8 bosons with Coulomb and harmonic forces in 2D

In the 2D continuum (ħ = 1), 8 bosons have H = Σ pᵢ²/2 + Σ (−1/rᵢⱼ + 2rᵢⱼ²), with 28 pairs. Bound the lowest energy E at zero total momentum.

Final and intermediate bounds are rounded outwards (lower ones down, upper ones up), with their coefficients rounded in the safe direction. Gaps come from the printed numbers.

1. Hall and Post's identity. At zero total momentum Σ pᵢ² = Σ (pᵢ − pⱼ)²/8, so H is 1/4 of a sum over pairs of h = −∇² − 4/r + 8r².

2. A Coulomb envelope. Positive powers of r are convex in 1/r, so they lie above their tangents, and −∇² − g/r ≥ −g²/(2ℓ + 1)² at angular momentum ℓ.
Touching at r = 0.1, h ≥ −∇² + 0.24 − 4.016/r ≥ 0.24 − 4.016²/1 ≥ −15.89.
So E ≥ 7(−15.89) ≥ −111.3.

3. Local energies. If φu > 0 and Q = r(h − ε)(φu)/φ ≥ 0, then h ≥ ε at that angular momentum, by Barta's inequality. The polynomial u is the series solution of Q = 0, cut off and rounded down.
ε = −19, φ = exp(−4.3r − 0.7r²): Q = −ru″ − (1 − 8.6r − 2.8r²)u′ + (0.3 + 3.31r − 12.04r² + 6.04r³)u.
Then u = 1 + 0.3r gives Q ≥ 5.98r − 10.21r² + 2.428r³ + 1.812r⁴ ≥ r(r − 0.995)²(6.033 + 1.812r), term by term.
ε = −15.48, φ = exp(−4.6r − 0.7r²): Q = −ru″ − (1 − 9.2r − 2.8r²)u′ + (0.6 − 2.88r − 12.88r² + 6.04r³)u.
Then u = 1 + 0.6r + 0.75r² gives Q ≥ 1.32r² + 0.352r³ − 6.04r⁴ + 4.53r⁵ ≥ r²(r − 0.86)²(1.75 + 4.53r), term by term.
ε = −15.35, φ = exp(−4.6r − 0.7r²): Q = −ru″ − (1 − 9.2r − 2.8r²)u′ + (0.6 − 3.01r − 12.88r² + 6.04r³)u.
Then u = 1 + 0.6r + 0.717r² + 0.0685r³ gives Q ≥ 0.002r + 0.0005r² + 2.100r³ − 5.242r⁴ + 3.448r⁵ + 0.4137r⁶ ≥ 0, as 5.242² ≤ 4·2.100·3.448.
The first polynomial gives E ≥ 7(−19) = −133, and the last E ≥ 7(−15.35) ≥ −107.5.

4. A trial state. With all 8 in exp(−r²/2), the relative motion has the oscillator energy 7, half of it kinetic, and Σ⟨1/rᵢⱼ⟩ = 28·√(π/2) ≥ 35.092 and Σ⟨rᵢⱼ²⟩ = 28·2 = 56.

5. The upper bound. Stretching that state by t gives ⟨H⟩ ≤ 7/(2t²) − 35.092/t + 112t². At t = 0.19, E ≤ −83.6.

Result: −107.5 ≤ E ≤ −83.6. Relative to the trial state's kinetic energy, (7/2)/0.19² ≈ 97.0, the gaps are 28.6% (Coulomb envelope), 50.9% (first polynomial) and 24.6% (last polynomial). The pair's numerical solution, which guided each ε, would give −107.2 (uncertified).

Second case. 8 bosons have H = Σ pᵢ²/2 + Σ (−1/rᵢⱼ + 8rᵢⱼ²), with 28 pairs.

1. Hall and Post's identity. At zero total momentum Σ pᵢ² = Σ (pᵢ − pⱼ)²/8, so H is 1/4 of a sum over pairs of h = −∇² − 4/r + 32r².

2. A Coulomb envelope.
Touching at r = 0.1, h ≥ −∇² + 0.96 − 4.064/r ≥ 0.96 − 4.064²/1 ≥ −15.56.
So E ≥ 7(−15.56) ≥ −109.0.

3. Local energies.
ε = −15.9, φ = exp(−4.3r − 1.4r²): Q = −ru″ − (1 − 8.6r − 5.6r²)u′ + (0.3 + 3.01r − 24.08r² + 24.16r³)u.
Then u = 1 + 0.3r gives Q ≥ 5.68r − 21.5r² + 16.9r³ + 7.24r⁴ ≥ r(r − 0.4850)²(23.922 + 7.24r), term by term.
ε = −13.66, φ = exp(−5.1r − 1.4r²): Q = −ru″ − (1 − 10.2r − 5.6r²)u′ + (1.1 − 6.75r − 28.56r² + 24.16r³)u.
Then u = 1 + 1.1r + 1.42r² gives Q ≥ 0.705r² − 0.937r³ − 13.98r⁴ + 34.30r⁵ ≥ r²(r − 0.31)²(7.28 + 34.30r), term by term.
The first polynomial gives E ≥ 7(−15.9) = −111.3, and the last E ≥ 7(−13.66) ≥ −95.7.

4. A trial state. As in the last case.

5. The upper bound. Stretching that state by t gives ⟨H⟩ ≤ 7/(2t²) − 35.092/t + 448t². At t = 0.175, E ≤ −72.5.

Result: −95.7 ≤ E ≤ −72.5. Relative to the trial state's kinetic energy, (7/2)/0.175² ≈ 114, the gaps are 32.0% (Coulomb envelope), 34.0% (first polynomial) and 20.4% (last polynomial). The pair's numerical solution would give −95.1 (uncertified).